Is there a gap in a qutrit chain with the moves 10 ↔ 11, 12 ↔ 20 and 21 ↔ 22?

Each site of an infinite chain has the states |0⟩, |1⟩, |2⟩, and H = Σhᵢ, where hᵢ acts on 2 consecutive sites as P₁ + P₂ + P₃ + P₄, with orthogonal projectors on
P₁: |10⟩ − |11⟩
P₂: |12⟩ + 2|20⟩
P₃: 3|21⟩ − 2|22⟩
P₄: |02⟩
Bound Δ, the infimum of the positive spectrum over all finite defects and domain walls between zero-energy states.

All bounds are rounded outwards (lower ones down, upper ones up). The percentage width comes from the printed bounds, as does the percentage after “at least”, which is rounded down.

Up to period 3, the repeating pattern on which no term acts is 0.

Upper bounds. H maps a finite defect in such patterns only to other shapes and positions of it, and any positive level among these is at least Δ. A search of hundreds of defects for low levels gave this example:
- …000 1 000… reaches more than 1000 shapes. Keeping 3, 10, 40, 200, 1000 of them, always adding the narrowest neighbour (widths up to 3, 5, 7, 9, 11), and minimizing ⟨H²⟩/⟨H⟩, which ignores zero modes, gives Δ ≤ 0.260, 0.125, 0.0785, 0.0580, 0.0494.

On 3 sites, h₁+h₂ splits the strings on which it acts into connected classes:
002: 1
010 011: [[1,−1], [−1,1]]/2, eigenvalues 0, 1
012 020: [[1,2], [2,9]]/5, characteristic polynomial 5x² − 10x + 1, eigenvalues (5 − 2√5)/5, (5 + 2√5)/5
021 022: [[22,−6], [−6,17]]/13, eigenvalues 1, 2
100 101 110 111: [[1,0,−1,0], [0,1,0,−1], [−1,0,2,−1], [0,−1,−1,2]]/2, characteristic polynomial x(x − 1)(2x² − 4x + 1), eigenvalues 0, (2 − √2)/2, 1, (2 + √2)/2
102 112 120 200: [[15,−5,0,0], [−5,7,4,0], [0,4,10,4], [0,0,4,8]]/10, characteristic polynomial 25x⁴ − 100x³ + 131x² − 62x + 8, eigenvalues 0.204, 0.645, 1.36, 1.80
121 122 201 202: [[58,−30,26,0], [−30,33,0,26], [26,0,52,0], [0,26,0,117]]/65, characteristic polynomial 325x⁴ − 1300x³ + 1625x² − 650x + 36, eigenvalues 0.0656, 0.644, 1.36, 1.93
210 211 212 220 221 222: [[155,−65,0,−60,0,0], [−65,155,0,0,−60,0], [0,0,116,52,0,−60], [−60,0,52,144,0,0], [0,−60,0,0,130,−60], [0,0,−60,0,−60,80]]/130, eigenvalues 0.0386, 0.322, 0.983, 1.02, …

Lower bounds. Let εₘ be the least nonzero level of m consecutive terms with open ends. Terms more than 1 apart commute, so their products are ≥ 0, and ‖h‖ ≤ 1. Squaring the block and adding its translates, as Knabe did, then gives Δ ≥ (mεₘ − 1)/(m − 1), which no length below makes positive. More flexibly, a semidefinite program makes Σᵢⱼhᵢhⱼ/(m − |i − j|) − γΣhᵢ/m + Y⊗1 − 1⊗Y ≥ 0 on the block, where Y acts on the excited states of m − 1 terms, within each class of strings that they connect. Over all translates Y cancels and only distant products are missing, so H² ≥ γH and Δ ≥ γ.
m | largest matrix | εₘ ≥ | in the class of | unknowns in Y | γ | seconds
2 | 6 | 0.0385 | 210 | 4 | fails (≈ −0.83) | 0.04
3 | 18 | 0.0723 | 2100 | 55 | fails (≈ −0.035) | 0.07
4 | 54 | 0.1002 | 10000 | 404 | 0.00418 | 0.4
5 | 162 | 0.0781 | 100000 | 3247 | 0.0202 | 11

What mattered at m = 4. Each version of that inequality is limited by a worst block state (uncertified), whose products at distance 0, 1, … add up to about the best γ, in units of its energy. With Y = 0 it has ≈0, ≈0, 50, 50% of its energy on successive terms, whereas Y forces equal shares.
version | % of its energy in the leading parts of h | products by distance | γ
Y = 0 | P₂: 50, P₄: 50 | 1.000, −1.193, ≈0, ≈0 | none
no products beyond distance 1 | P₁: 100 | 1.000, −1.207 | none
full | P₁: 100 | 1.0000, −1.1084, 0.1066, 0.0060 | 0.00418

So 0.0202 ≤ Δ ≤ 0.0494, a width of 59% of the upper bound. The level ε₅ exceeds Δ by at least 58%.